Three strictly correlated electrons in a row of three model atoms

On a continuous line, the density ρ is a sum of normalized peaks, with weights 1 for exp(−3|x|), 1.25 for exp(−|x − 3|) and 0.75 for exp(−2|x − 9|). Pairs at distance d repel with w = 1/d. V is the least mean repulsion of any plan, a joint distribution of the three positions with density ρ.

Bounds on the repulsion are rounded outwards (lower ones down, upper ones up), but the terms of a sum to the nearest. Gaps come from the printed numbers.

Let N(x) be the mean number to the left of x. For falling, convex w, Seidl's plan is optimal (Colombo, De Pascale and Di Marino): draw t uniformly from (0, 1), and put the electrons where N(x) = t, t + 1 and t + 2. It keeps the count in every interval as steady as whole numbers allow. Here the electrons' territories meet at x = 0.69 and 3.92.

To bound its energy, cut t into K equal slices. Since w is convex, a pair's mean repulsion in a slice is at least w at its mean distance (Jensen), and at most the chord of w there, drawn across all distances that the positions' ranges allow (w at the least, if they are unbounded). For K = 5, with the chords from unrounded positions:
t | ranges of the positions | mean positions | repulsion ≥ | ≤
0 to 0.2 | −∞ to −0.34, 0.69 to 1.87, 3.92 to 5.52 | −0.751, 1.273, 4.513 | 0.4941 + 0.1900 + 0.3086 ≥ 0.992 | 1.566
0.2 to 0.4 | −0.34 to −0.10, 1.87 to 2.55, 5.52 to 8.55 | −0.207, 2.250, 7.652 | 0.4070 + 0.1272 + 0.1851 ≥ 0.719 | 0.770
0.4 to 0.6 | −0.10 to 0.05, 2.55 to 2.96, 8.55 to 8.97 | −0.023, 2.770, 8.787 | 0.3580 + 0.1135 + 0.1662 ≥ 0.637 | 0.643
0.6 to 0.8 | 0.05 to 0.24, 2.96 to 3.33, 8.97 to 9.32 | 0.14, 3.13, 9.12 | 0.3344 + 0.1114 + 0.1669 ≥ 0.612 | 0.616
0.8 to 1 | 0.24 to 0.69, 3.33 to 3.92, 9.32 to ∞ | 0.428, 3.594, 9.820 | 0.31586 + 0.10647 + 0.16062 ≥ 0.582 | 0.626

Averaging over the slices, with the last upper bound standing for V in gap/V:
K | V ≥ | V ≤ | gap/V | time
1 | 0.682 | no bound | – | 0.01 s
2 | 0.694 | 1.421 | 102% | 0.01 s
5 | 0.7084 | 0.8442 | 19% | 0.03 s
20 | 0.7109 | 0.7258 | 2.1% | 0.08 s
100 | 0.71213 | 0.71380 | 0.23% | 0.4 s
500 | 0.712338 | 0.712545 | 0.029% | 2 s

The dual certificate is the Kantorovich potential u, whose slope at x is the leftward force from the other electrons when one is at x. With u(−∞) = 0, uncertified and from unrounded positions:
x | ρ | N(x) | the others | u′ | u
−1 | 0.086 | 0.036 | 0.9, 4.1 | 0.327 | 0.776
0 | 1.5 | 0.531 | 2.8, 8.9 | 0.137 | 1.045
1 | 0.16 | 1.060 | −0.8, 4.2 | −0.211 | 1.077
2 | 0.23 | 1.229 | −0.3, 6.3 | −0.136 | 0.916
3 | 0.63 | 1.625 | 0.1, 9.0 | −0.089 | 0.798
4 | 0.23 | 2.020 | −1.3, 0.8 | −0.133 | 0.717
5 | 0.085 | 2.166 | −0.4, 1.7 | −0.125 | 0.581
6 | 0.033 | 2.220 | −0.3, 2.0 | −0.086 | 0.476
7 | 0.025 | 2.245 | −0.3, 2.1 | −0.060 | 0.404
8 | 0.11 | 2.297 | −0.2, 2.3 | −0.045 | 0.352
9 | 0.75 | 2.623 | 0.1, 3.0 | −0.040 | 0.310
10 | 0.10 | 2.949 | 0.5, 3.7 | −0.037 | 0.271

Moving the peaks, with their shapes fixed (K = 200):
centres | V ≥ | V ≤
0, 1.5, 4.5 | 1.25303 | 1.25381
0, 2.25, 6.75 | 0.91349 | 0.91422
0, 4.5, 13.5 | 0.49523 | 0.49571
0, 6, 18 | 0.38523 | 0.38562